A characteristic polynomial for two bosons and an impurity on a tetrahedron

The bonds ⟨ij⟩ are 1–2, 1–3, 1–4, 2–3, 2–4, 3–4. Two bosons hop with amplitude −t and an impurity with −t′. Two bosons on one site have energy U, and each boson on the impurity's site adds V. Enclose the lowest eigenvalue E₀ for
  (a) t = 1; t′ = 4; U = −8; V = 3
  (b) t = 3; t′ = 1; U = 6; V = 6
  (c) t = 2; t′ = 2; U = −8; V = −1

Bounds are rounded outwards (lower ones down, upper ones up). Percentages come from the rounded numbers as printed.

(a) Let ψ depend on the particles' sites, in the order named. No off-diagonal element is positive, so by Perron–Frobenius some ground state is nonnegative and has every symmetry. Up to the site permutations (1 2 3 4) and (1 2), and exchanging the bosons, the amplitudes (with their weights) are ψ₁ on [1,1,1] (4), ψ₂ on [1,1,2] (12), ψ₃ on [1,2,1] (24), ψ₄ on [1,2,3] (24). The weight w counts the configurations that share an amplitude. H is symmetric for the squared norm Σ wψ², and ⟨H⟩ = Σ wψ(Hψ)/Σ wψ². On the amplitudes, H acts as
  (Hψ)₁ = −2ψ₁ − 12ψ₂ − 6ψ₃
  (Hψ)₂ = −4ψ₁ − 16ψ₂ − 2ψ₃ − 4ψ₄
  (Hψ)₃ = −ψ₁ − ψ₂ − 3ψ₃ − 10ψ₄
  (Hψ)₄ = −2ψ₂ − 10ψ₃ − 6ψ₄
The sums of the principal minors, size by size, are −2 − 16 − 3 − 6 = −27; −16 + 12 + 46 + 88 − 82 = 48; 100 + 112 + 200 + 1268 = 1680; 200. So q(x) = det(x − H) = x⁴ + 27x³ + 48x² − 1680x + 200.

Expand about a whole number just below the spectrum: q(−21 + u) = u⁴ − 57u³ + 993u² − 5019u + 1082. The roots u are real because H is Hermitian, and positive because the signs alternate. With cₖ the coefficient of uᵏ, Σ 1/u = −c₁/c₀ and Σ 1/u² = (c₁² − 2c₀c₂)/c₀², and each sum exceeds the term of the lowest root. Σ 1/u = 5019/1082 gives E₀ ≥ −20.7845 (Newton's step), and Σ 1/u² = (5019² − 2·1082·993)/1082² gives E₀ ≥ −21 + 1082/√23041509 ≥ −20.7746. The quotient of the sums is a weighted mean of the roots, so E₀ ≤ −21 + 5019·1082/23041509 ≤ −20.7643. The trial state ψ = (5, 7, 2, 2) has Hψ = (−106, −144, −38, −46) and ⟨H⟩ = (−2120 − 12096 − 1824 − 2208)/(100 + 588 + 96 + 96) = −2281/110 ≤ −20.7363.

Hence −20.7746 ≤ E₀ ≤ −20.7643, a gap of 0.081% of the upper bound's depth below the best unsymmetrized configuration (at −8). Numerically (uncertified) E₀ ≈ −20.7745, so the upper bound has over 99% of the slack.

(b) Now
  (Hψ)₁ = 18ψ₁ − 3ψ₂ − 18ψ₃
  (Hψ)₂ = −ψ₁ + 4ψ₂ − 6ψ₃ − 12ψ₄
  (Hψ)₃ = −3ψ₁ − 3ψ₂ − ψ₃ − 8ψ₄
  (Hψ)₄ = −6ψ₂ − 8ψ₃ − 7ψ₄
The minors add to 18 + 4 − 1 − 7 = 14; 69 − 72 − 126 − 22 − 100 − 57 = −308; −717 − 1779 − 648 − 606 = −3750; −6309. So q(x) = x⁴ − 14x³ − 308x² + 3750x − 6309.

Now q(−18 + u) = u⁴ − 86u³ + 2392u² − 22098u + 13023. Σ 1/u = 7366/4341 gives E₀ ≥ −17.4107, and Σ 1/u² = (22098² − 2·13023·2392)/13023² gives E₀ ≥ −18 + 13023/√426019572 ≥ −17.3691. Their quotient gives E₀ ≤ −18 + 22098·13023/426019572 ≤ −17.3244. The trial state ψ = (4, 7, 6, 9) has Hψ = (−57, −120, −111, −153) and ⟨H⟩ = (−912 − 10080 − 15984 − 33048)/(64 + 588 + 864 + 1944) ≤ −17.3479.

Hence −17.3691 ≤ E₀ ≤ −17.3479, a gap of 0.12% of the trial energy's depth below the best unsymmetrized configuration (at 0). Numerically E₀ ≈ −17.3685, so the upper bound has 97% of the slack.

(c) Now
  (Hψ)₁ = −10ψ₁ − 6ψ₂ − 12ψ₃
  (Hψ)₂ = −2ψ₁ − 12ψ₂ − 4ψ₃ − 8ψ₄
  (Hψ)₃ = −2ψ₁ − 2ψ₂ − 7ψ₃ − 8ψ₄
  (Hψ)₄ = −4ψ₂ − 8ψ₃ − 6ψ₄
The minors add to −10 − 12 − 7 − 6 = −35; 108 + 46 + 60 + 76 + 40 − 22 = 308; −484 − 328 + 364 + 280 = −168; −4456. So q(x) = x⁴ + 35x³ + 308x² + 168x − 4456.

Now q(−22 + u) = u⁴ − 53u³ + 902u² − 5156u + 2496. Σ 1/u = 1289/624 gives E₀ ≥ −21.5160, and Σ 1/u² = (5156² − 2·2496·902)/2496² gives E₀ ≥ −22 + 2496/√22081552 ≥ −21.4689. Their quotient gives E₀ ≤ −22 + 5156·2496/22081552 ≤ −21.4171. The trial state ψ = (6, 5, 3, 3) has Hψ = (−126, −108, −67, −62) and ⟨H⟩ = (−3024 − 6480 − 4824 − 4464)/(144 + 300 + 216 + 216) = −1566/73 ≤ −21.4520.

Hence −21.4689 ≤ E₀ ≤ −21.4520, a gap of 0.15% of the trial energy's depth below the best unsymmetrized configuration (at −10). Numerically E₀ ≈ −21.4679, so the upper bound has 94% of the slack.